A sum of squares for the Majorana–Hubbard model on an open chain of six sites

The γᵢ are Hermitian, with γᵢγⱼ + γⱼγᵢ = 2δᵢⱼ, and act on 8 states, of both fermion parities. A string is a Hermitian product such as iγ₁γ₂, and squares to 1. Enclose the lowest eigenvalue E₀ of
  (a) H = iγ₁γ₂ + iγ₂γ₃ + iγ₃γ₄ + iγ₄γ₅ + iγ₅γ₆ + γ₁γ₂γ₃γ₄
  (b) H = iγ₁γ₂ + 3iγ₂γ₃ − 2iγ₃γ₄ + 3iγ₄γ₅ + iγ₅γ₆ + 2γ₁γ₂γ₃γ₄ + 2γ₂γ₃γ₄γ₅
  (c) H = −2iγ₁γ₂ − 2iγ₂γ₃ + iγ₃γ₄ − 2iγ₄γ₅ − 2iγ₅γ₆ − 2γ₃γ₄γ₅γ₆

Bounds are rounded outwards (lower ones down, upper ones up). Unless stated otherwise, percentages come from the rounded numbers as printed.

(a) Giving each term its own lowest eigenvalue, E₀ ≥ −6. The aim is to write the energy as a constant plus squares A†A, whose means cannot be negative. Take
  A₁ = 2 + 9iγ₄γ₅ − γ₂γ₄ − 4γ₄γ₆ − 4iγ₁γ₂γ₃γ₅
    A₁†A₁ = 118 + 36iγ₄γ₅ + 18iγ₂γ₅ + 72iγ₅γ₆ + 72γ₁γ₂γ₃γ₄ + 32iγ₁γ₂γ₃γ₄γ₅γ₆
  A₂ = γ₂ − 2γ₄ + 2iγ₃ − iγ₅
    A₂†A₂ = 10 + 4iγ₂γ₃ − 2iγ₂γ₅ + 8iγ₃γ₄ + 4iγ₄γ₅
  A₃ = 2γ₄ + 2iγ₁γ₂γ₄ + iγ₂γ₃γ₄
    A₃² = 9 + 8iγ₁γ₂ + 4iγ₂γ₃
Let W = A₁†A₁ + 9A₂†A₂ + 9A₃², and compare it with the energy term by term:
operator | coefficient in W | in 72H
iγ₁γ₂ | 9·8 = 72 | 72
iγ₂γ₃ | 9·4 + 9·4 = 72 | 72
iγ₃γ₄ | 9·8 = 72 | 72
iγ₄γ₅ | 36 + 9·4 = 72 | 72
iγ₅γ₆ | 72 | 72
γ₁γ₂γ₃γ₄ | 72 | 72
iγ₂γ₅ | 18 + 9·(−2) = 0 | 0
iγ₁γ₂γ₃γ₄γ₅γ₆ | 32 | 0
1 | 118 + 9·10 + 9·9 = 289 | 0
So 72H = W − 289 − 32iγ₁γ₂γ₃γ₄γ₅γ₆. As ⟨W⟩ ≥ 0 and no string's mean exceeds 1 in size, E₀ ≥ (−289 − 32)/72 = −107/24 ≥ −4.4584.

For an upper bound, start from the state with iγ₁γ₂ = iγ₃γ₄ = iγ₅γ₆ = −1. With c = cos θ and s = sin θ, U = exp(iθG/2) has U†PU = cP + i·sPG if P anticommutes with G. Apply U in turn for
  G = iγ₁γ₃, c₁ = 15/17, s₁ = −8/17
  G = iγ₄γ₆, c₂ = 24/25, s₂ = 7/25
Only products of the fixed strings have nonzero means in the starting state, so ⟨iγ₁γ₂⟩ = −c₁ = −15/17, ⟨iγ₂γ₃⟩ = s₁ = −8/17, ⟨iγ₃γ₄⟩ = −c₁c₂ = −72/85, ⟨iγ₄γ₅⟩ = −s₂ = −7/25, ⟨iγ₅γ₆⟩ = ⟨γ₁γ₂γ₃γ₄⟩ = −c₂ = −24/25. This gives ⟨H⟩ = −15/17 − 8/17 − 72/85 − 7/25 − 24/25 − 24/25 = −22/5 = −4.4.

Hence −4.4584 ≤ E₀ ≤ −4.4, a gap of 1.3% of the trial energy's depth below the spectrum's mean (at 0). Numerically (uncertified) E₀ ≈ −4.4073, so the lower bound has 88% of the slack. Of the unrounded lower bound's slack in the ground state, in shares rounded to add up, the squares in turn hold 43%, 41%, 16%, and the leftover terms 0%.

(b) Term by term, E₀ ≥ −14. Take
  A₁ = 2iγ₂γ₃ − 2iγ₄γ₅ + γ₄γ₆
    A₁†A₁ = 9 + 8γ₂γ₃γ₄γ₅ + 4iγ₅γ₆
  A₂ = 4iγ₁γ₃ + 2iγ₂γ₄ + 2γ₁γ₄ − 3γ₁γ₃γ₄γ₅
    A₂†A₂ = 33 + 16γ₁γ₂γ₃γ₄ − 16iγ₃γ₄ + 24iγ₄γ₅ + 8iγ₁γ₂
Let W = 2A₁†A₁ + A₂†A₂:
operator | in W | in 8H
iγ₁γ₂ | 8 | 8
iγ₂γ₃ | 0 | 24
iγ₃γ₄ | −16 | −16
iγ₄γ₅ | 24 | 24
iγ₅γ₆ | 2·4 = 8 | 8
γ₁γ₂γ₃γ₄ | 16 | 16
γ₂γ₃γ₄γ₅ | 2·8 = 16 | 16
1 | 2·9 + 33 = 51 | 0
So 8H = W − 51 + 24iγ₂γ₃. Thus E₀ ≥ (−51 − 24)/8 = −75/8 = −9.375.

For an upper bound, start from the state with iγ₂γ₃ = iγ₁γ₄ = iγ₅γ₆ = −1. Apply U in turn for
  G = iγ₁γ₅, c₁ = 3/5, s₁ = −4/5
  G = iγ₂γ₄, c₂ = 24/25, s₂ = 7/25
Then ⟨iγ₁γ₂⟩ = c₁s₂ = 21/125, ⟨iγ₂γ₃⟩ = −c₂ = −24/25, ⟨iγ₃γ₄⟩ = s₂ = 7/25, ⟨iγ₄γ₅⟩ = s₁c₂ = −96/125, ⟨iγ₅γ₆⟩ = ⟨γ₁γ₂γ₃γ₄⟩ = −c₁ = −3/5, ⟨γ₂γ₃γ₄γ₅⟩ = s₁ = −4/5. This gives ⟨H⟩ = 21/125 + 3·(−24/25) − 2·(7/25) + 3·(−96/125) − 3/5 + 2·(−3/5) + 2·(−4/5) = −8.976.

Hence −9.375 ≤ E₀ ≤ −8.976, a gap of 4.4% of the trial energy's depth below the spectrum's mean (at 0). Numerically E₀ ≈ −9.0460, so the lower bound has 82% of the slack. The squares hold 7%, 64%, and the leftover terms 29%.

(c) Term by term, E₀ ≥ −11. Take
  A₁ = 10 − 4iγ₁γ₂ − 4iγ₂γ₃ − 5γ₃γ₄γ₅γ₆
    A₁² = 157 − 80iγ₁γ₂ − 80iγ₂γ₃ − 100γ₃γ₄γ₅γ₆ + 40iγ₁γ₂γ₃γ₄γ₅γ₆
  A₂ = γ₄ − 4iγ₃ − 2γ₃γ₄γ₅ − 2γ₃γ₅γ₆
    A₂†A₂ = 25 + 8iγ₃γ₄ + 4γ₃γ₄γ₅γ₆ − 16iγ₄γ₅ − 16iγ₅γ₆
Let W = A₁² + 5A₂†A₂:
operator | in W | in 40H
iγ₁γ₂ | −80 | −80
iγ₂γ₃ | −80 | −80
iγ₃γ₄ | 5·8 = 40 | 40
iγ₄γ₅ | 5·(−16) = −80 | −80
iγ₅γ₆ | 5·(−16) = −80 | −80
γ₃γ₄γ₅γ₆ | −100 + 5·4 = −80 | −80
iγ₁γ₂γ₃γ₄γ₅γ₆ | 40 | 0
1 | 157 + 5·25 = 282 | 0
So 40H = W − 282 − 40iγ₁γ₂γ₃γ₄γ₅γ₆. Thus E₀ ≥ (−282 − 40)/40 = −8.05.

For an upper bound, start from the state with iγ₁γ₂ = iγ₅γ₆ = 1, iγ₃γ₄ = −1. Apply U in turn for
  G = iγ₄γ₆, c₁ = 4/5, s₁ = 3/5
  G = iγ₁γ₃, c₂ = 12/13, s₂ = −5/13
Then ⟨iγ₁γ₂⟩ = ⟨γ₃γ₄γ₅γ₆⟩ = c₂ = 12/13, ⟨iγ₂γ₃⟩ = −s₂ = 5/13, ⟨iγ₃γ₄⟩ = −c₁c₂ = −48/65, ⟨iγ₄γ₅⟩ = s₁ = 3/5, ⟨iγ₅γ₆⟩ = c₁ = 4/5. This gives ⟨H⟩ = −2·(12/13) − 2·(5/13) − 48/65 − 2·(3/5) − 2·(4/5) − 2·(12/13) = −8.

Hence −8.05 ≤ E₀ ≤ −8, a gap of 0.63% of the trial energy's depth below the spectrum's mean (at 0). Numerically E₀ ≈ −8.0066, so the lower bound has 87% of the slack. The squares hold 9%, 91%, and the leftover terms 0%.